Ising chain of seven spins with a mode that reaches three spins

With Pauli matrices X, Y, Z, and no cut-off on the quanta, whose energy is the unit,
H = h + a†a + gV(a + a†), g = 0.6,
h = 0.5(X₁ + X₂ + X₃ + X₄ + X₅ + X₆ + X₇) + 0.5(Z₁Z₂ + Z₂Z₃ + Z₃Z₄ + Z₄Z₅ + Z₅Z₆ + Z₆Z₇),
V = Z₁ + Z₅ + Z₆.
Enclose the lowest energy E.

Bounds are rounded outwards (lower ones down, upper ones up). Gaps come from the printed numbers.

h has the lowest level −4.283. With |A|² = A†A, dropping |a + gV|² leaves h − 0.36V² ≥ −6.118, where
V² = 3 + 2(Z₁Z₅ + Z₁Z₆ + Z₅Z₆).
The bound ignores the commutators
C = [h, V] = −i(Y₁ + Y₅ + Y₆),
D = [V, C] = −2(X₁ + X₅ + X₆),
C†C = 3 + 2(Y₁Y₅ + Y₁Y₆ + Y₅Y₆).

Eigenstates have ⟨[H, Va]⟩ = ⟨(C − V)a − gV²⟩ = 0. Adding cg times this and its adjoint turns the square into |a + g(1 − c)V − gcC|², and leaves h − g²[(1 + c²)V² − c(1 − c)D + c²C†C]. Its lowest level, a lower bound on E for any c, is at least −6.097 at c = 0.03, −6.088 at 0.05, −6.084 at 0.1, −6.107 at 0.15 and −6.156 at 0.2 (near the best of eleven values tried, 50 ms in all). For c = 0.1 the operator is
h − 0.3636V² + 0.0324D − 0.0036C†C = −1.1016 + 0.4352(X₁ + X₅ + X₆) + 0.5(X₂ + X₃ + X₄ + X₇) + 0.5(Z₁Z₂ + Z₂Z₃ + Z₃Z₄ + Z₄Z₅ + Z₆Z₇) − 0.0072(Y₁Y₅ + Y₁Y₆ + Y₅Y₆) − 0.7272(Z₁Z₅ + Z₁Z₆) − 0.2272Z₅Z₆.

The adiabatic bound works with the coordinate q = (a + a†)/2 instead. The zero-point energy of an oscillator of frequency κ gives a†a ≥ (1 − κ²)q² − (1 − κ)/2, and what is left can be minimized at each q. The lowest level of h + 1.2qV is concave in q, so it lies above its chords, and its slope is at most 3.6 in size. At q = 0, ±0.4, …, ±2.4 it is at least −4.284, −4.774, −5.854, −7.163, −8.539, −9.941, −11.355. With κ = 0.1 the worst piece is −2.931 − 3.505q + 0.99q² − 0.45, at q ≈ 1.770, so E ≥ −6.484. A finer and wider grid gives −6.481 at κ = 0.1, and a coherent state at q = 1.7 gives E ≤ −5.997.

Ritz gives −4.700 with 1 quantum, −5.118 with 2, −5.690 with 4, −5.997 with 8 and −6.0144606 with 16. From below, E ≥ x if every 128×128 pivot Fₙ = h + n − x − (n + 1)g²VFₙ₊₁⁻¹V is positive, where a completed square shows Fₙ ≥ n/2 for large n. With that and Ritz at 28 quanta, E is in [−6.0144611, −6.0144610] (0.4 s). Relative to the shift from h's level (≈ 1.73) the gaps are 6.0% (square), 4.0% (commutator) and 27% (adiabatic).

uncertified means | h | V² | D | C†C
lowest level at c = 0 | −3.22 | 8.04 | 2.41 | 2.37
at c = 0.1 | −3.12 | 8.30 | 2.04 | 2.49
Ritz state, with ⟨a†a⟩ ≈ 3.0 | −2.97 | 8.57 | 1.50 | 3.01

As g varies, with the lower bounds on the left:
g | square | commutator (c) | adiabatic (κ) | E | coherent state
0.15 | −4.330 | −4.319 (0.25) | −4.352 (0.88) | [−4.308, −4.307] | −4.283
0.3 | −4.503 | −4.455 (0.2) | −4.558 (0.55) | [−4.404, −4.403] | −4.285
0.45 | −4.990 | −4.923 (0.15) | −5.189 (0.15) | [−4.809, −4.808] | −4.730
0.6 | −6.118 | −6.084 (0.1) | −6.481 (0.1) | [−6.015, −6.014] | −5.997
0.9 | −9.996 | −9.983 (0.03) | −10.447 (0.05) | [−9.956, −9.955] | −9.952
1.2 | −15.613 | −15.605 (0.02) | −16.090 (0) | [−15.591, −15.590] | −15.580